Two equal rooms joined by three doors

The hard box 0 < x < 8, 0 < y < 6 has a thin hard wall at x = 4, open for 0 < y < 1, 2 < y < 3 and 5 < y < 6. Bound the lowest levels of the continuum −∇².

Bounds, including those on the lowest level's shift, are rounded outwards (lower ones down, upper ones up). Gaps and the shift come from the printed numbers.

Without the wall, the first levels are 25π²/576 = 0.4284 and 13π²/144 = 0.891006. With the doors shut, the first is 13π²/144 = 0.891006. At energy E, the mode sin qy with q = mπ/6 has κ = √(q² − E), and with unit value at the wall and zero at both ends, its slope drops there by D = 2κ coth 4κ.

Weinstein's method lowers the levels by relaxing ψ = 0 on the wall to the single condition ∫gψ dy = 0. Take g = 5 on (1, 1.25), 4 on (1.25, 1.75), 10 on (1.75, 2), 12 on (3, 3.25), 4 on (3.25, 4.75) and 4 on (4.75, 5), so that G = ∫g sin qy dy = [5 cos(q) − cos(5q/4) + 6 cos(7q/4) − 10 cos(2q) + 12 cos(3q) − 8 cos(13q/4) − 4 cos(5q)]/q. At E = 0.838:

m | κ | D | G | G²/D ≤
1 | 0.7509i | −10.81 | 12.792 | −15.13
2 | 0.5085 | 1.052 | −0.558 | 0.30
3 | 1.2765 | 2.553 | 1.132 | 0.51
4 | 1.8837 | 3.767 | 2.503 | 1.67
5 | 2.4527 | 4.905 | −2.947 | 1.78
6 | 3.0053 | 6.011 | −3.945 | 2.59
7 | 3.549 | 7.098 | −3.564 | 1.79
8 | 4.0875 | 8.175 | 3.581 | 1.57
9 | 4.6226 | 9.245 | 3.007 | 0.98
10 | 5.155 | 10.31 | −2.137 | 0.45

The later terms add at most 3.20, for a total of at most −0.29. A negative total means that the constraint removes the one level below E, so λ₁ ≥ 0.838. From above, let ψ solve −∇²ψ = Eψ in each room. Across the doors it is piecewise linear, with 0 at the ends and 1 at 0.5, 6 at 2.5 and 1 at 5.5. Its transform is F = [4 sin(q/2) − 2 sin(q) − 12 sin(2q) + 24 sin(5q/2) − 12 sin(3q) − 2 sin(5q) + 4 sin(11q/2)]/q². At E = 0.86:

m | κ | D | F | F²D ≤
1 | 0.7654i | −19.10 | 3.139 | −188.1
2 | 0.4864 | 1.013 | 1.466 | 2.2
3 | 1.268 | 2.536 | −1.343 | 4.6
4 | 1.878 | 3.756 | −2.369 | 21.1
5 | 2.448 | 4.896 | 1.507 | 11.2
6 | 3.0016 | 6.003 | 2.4317 | 35.5
7 | 3.546 | 7.092 | 1.306 | 12.1
8 | 4.085 | 8.170 | −1.777 | 25.8
9 | 4.620 | 9.240 | −0.870 | 7.0
10 | 5.153 | 10.31 | 0.817 | 6.9

The later terms add at most 55.7, for a total of at most −6. This has the sign of ∫|∇ψ|² − Eψ², so λ₁ ≤ 0.86. With several functions of each kind the sums become matrices, whose negative eigenvalues count the levels. The first row below starts afresh, with a constant g on each piece of wall and a single hat function in each door, and later rows subdivide these, most finely near the wall's tips. Levels that the first row already fixes to within 0.05% are left out.

functions g, ψ | λ₁ | λ₃ | λ₅ | λ₁'s gap/shift | time
2, 3 | 0.816 to 0.859 | 1.627 to 1.692 | 2.30 to 2.60 | 94% | 80 ms
10, 7 | 0.840 to 0.852 | 1.675 to 1.685 | 2.512 to 2.564 | 26% | 0.1 s
18, 17 | 0.8438 to 0.8467 | 1.678 to 1.681 | 2.530 to 2.544 | 6.3% | 0.2 s
38, 41 | 0.84508 to 0.84531 | 1.679 to 1.680 | 2.535 to 2.537 | 0.50% | 0.4 s

The shift of λ₁ from the shut room is 0.04569 to 0.04593, and the table divides by the first. This shift is also the splitting from the lowest odd state, since that ignores the doors.